Sturmian bounds for H₈⁷⁺ as a piece of the square lattice

Nuclei 1–8, each of charge 1, are fixed in the xy plane at (0,0), (0,1), (1,1), (1,2), (2,0), (2,1), (3,1) and (3,2). An electron in ℝ³, at distances r₁, …, r₈ from them, has H = −½Δ − 1/r₁ − … − 1/r₈ in atomic units. We enclose its ground energy E.

Bounds are rounded outwards (lower ones down, upper ones up), and the ratios Mv/v up for E's lower bound and down for its upper one. Gaps and percentages of −E come from the printed bounds.

The point group C₂h makes the sites within {1,8}, {2,7}, {3,6} and {4,5} equivalent. The table gives the distances Rᵢⱼ, the potential of the other charges Zⱼ, and ⟨H⟩ (rounded up) in each nucleus's own 1s orbital. Distances, overlaps and matrices are shown rounded, but used unrounded.
site | to 1 | to 2 | to 3 | to 4 | to 5 | to 6 | to 7 | to 8 | Σ Zⱼ/Rᵢⱼ | 1s energy
1 | 0 | 1 | 1.41 | 2.24 | 2 | 2.24 | 3.16 | 3.61 | 3.70 | −3.75
2 | 1 | 0 | 1 | 1.41 | 2.24 | 2 | 3 | 3.16 | 4.30 | −4.11
3 | 1.41 | 1 | 0 | 1 | 1.41 | 1 | 2 | 2.24 | 5.36 | −4.80
4 | 2.24 | 1.41 | 1 | 0 | 2.24 | 1.41 | 2.24 | 2 | 4.26 | −4.20
Site 3 gives E ≤ −4.80, and merging all 8 units of charge gives E ≥ −32.

In the inner product of −½Δ + k²/2, k/rᵢ = Σₙ Pᵢₙ/n, where Pᵢₙ projects on the n² Sturmians of shell n about site i (hydrogen orbitals, all with exponent k). So H ≥ −k²/2 exactly when K = Σ ZᵢPᵢₙ/n is at most k (Birman–Schwinger). Past shell N, replacing 1/n by 1/(N+1) raises K and gives a lower bound on E, while replacing it by 0 gives an upper bound. As Σₙ Pᵢₙ = 1, either leaves a finite matrix.

For N = 1, K ≤ 4 + ½Σ ZᵢPᵢ₁, and that sum's nonzero eigenvalues are those of Mᵢⱼ = S(Rᵢⱼ)Zⱼ, with the overlap S(R) = (1+kR)e^(−kR). For a positive v, the top one lies between the least and greatest (Mv)ᵢ/vᵢ (Collatz–Wielandt). At k = 4.6, S(1) = 0.056, S(1.41) = 0.011, S(2) = 0.0010 and the rest are under 0.0005. Here are M, with its columns summed over equivalent sites, and a v:
M | 1,8 | 2,7 | 3,6 | 4,5 | v | Mv/v
1 | 1.000 | 0.056 | 0.012 | 0.001 | 1 | 1.070
2 | 0.056 | 1.000 | 0.057 | 0.012 | 1 | 1.126
3 | 0.012 | 0.057 | 1.056 | 0.068 | 1 | 1.193
4 | 0.001 | 0.012 | 0.068 | 1.000 | 1 | 1.081
So K ≤ 4 + 1.193/2 ≤ 4.6, and E ≥ −10.58.
For the upper bound, K ≥ Σ ZᵢPᵢ₁. At k = 2.15, S(1) = 0.367, S(1.41) = 0.193, S(2) = 0.072, S(2.24) = 0.047, S(3) = 0.012, S(3.16) = 0.0087 and S(3.61) = 0.0038. Here are M, with its columns summed over equivalent sites, and a v:
M | 1,8 | 2,7 | 3,6 | 4,5 | v | Mv/v
1 | 1.004 | 0.376 | 0.241 | 0.119 | 8 | 2.165
2 | 0.376 | 1.012 | 0.439 | 0.241 | 11 | 2.163
3 | 0.241 | 0.439 | 1.367 | 0.560 | 16 | 2.173
4 | 0.119 | 0.241 | 0.560 | 1.047 | 11 | 2.189
So K reaches 2.163 ≥ 2.15, and E ≤ −2.31125.

More shells, with k tuned, give these bounds in interval arithmetic. Only functions invariant under C₂h are needed, as the ground state is positive.
N | functions | tail 8/(N+1) | lower | upper | gap/(−E) | time
1 | 4 | 4 | −10.5 | −2.3 | 145% | 20 ms
2 | 16 | 8/3 | −6.72 | −3.63 | 55% | 10 ms
3 | 40 | 2 | −5.93 | −4.66 | 22% | 20 ms
4 | 80 | 8/5 | −5.75 | −5.26 | 8.7% | 20 ms
6 | 224 | 8/7 | −5.681 | −5.619 | 1.1% | 60 ms
8 | 480 | 8/9 | −5.672 | −5.651 | 0.37% | 0.2 s
12 | 1456 | 8/13 | −5.6668 | −5.6612 | 0.099% | 1.9 s
13 | 1820 | 4/7 | −5.6664 | −5.6619 | 0.079% | 2.9 s
From N = 8 to 13 the gap falls like N^−3.2. The upper bound passes site 3's −4.80 by N = 4. An uncertified Ritz calculation in 380 Gaussians gives −5.6647.

A cut only misprices the weight beyond it. Here, uncertified, are the N = 13 trial state's weights ⟨Pᵢₙ⟩ in percent, the Gaussians' ⟨1/rᵢ⟩ = −∂E/∂Zᵢ, and the same derivative of the N = 2 lower bound.
site | n=1 | 2 | 3 | 4 | 5 | 6 | n>6 | ⟨1/rᵢ⟩ | at N=2
1 | 1.9 | 8.7 | 22.6 | 30.9 | 22.0 | 8.4 | 5.5 | 0.579 | 1.04
2 | 6.4 | 18.2 | 29.0 | 25.1 | 12.9 | 4.8 | 3.6 | 0.729 | 1.21
3 | 36.9 | 37.1 | 19.0 | 5.1 | 1.1 | 0.3 | 0.5 | 1.31 | 1.71
4 | 9.9 | 27.5 | 36.2 | 19.3 | 4.7 | 1.1 | 1.3 | 0.865 | 1.22
So ⟨−½Δ⟩ ≈ −5.665 + 2×0.579 + 2×0.729 + 2×1.31 + 2×0.865 ≈ 1.3. Cutting only some sites from 8 shells to 2 drops the lower bound from −5.672 to −6.043 for {1,8} (6.6% of −E), −5.916 for {2,7} (4.3%), −5.800 for {4,5} (2.3%) and −5.709 for {3,6} (0.65%).

Multiplying every length by t, at N = 8, with the nuclear repulsion U ≥ 17.61/t:
t | E | gap/(−E) | E + U at least
0.25 | [−14.6038, −14.5950] | 0.060% | 55.8
0.5 | [−9.416, −9.404] | 0.13% | 25.8
0.75 | [−7.045, −7.029] | 0.23% | 16.4
1 | [−5.672, −5.651] | 0.37% | 11.9
1.25 | [−4.771, −4.745] | 0.55% | 9.31
1.5 | [−4.133, −4.100] | 0.80% | 7.60
2 | [−3.289, −3.237] | 1.6% | 5.51
E rises with t (Lieb–Simon), so each row's lower bound holds out to the next, starting from −32 at t = 0. That keeps E + U above hydrogen's −0.5 for all t ≤ 2.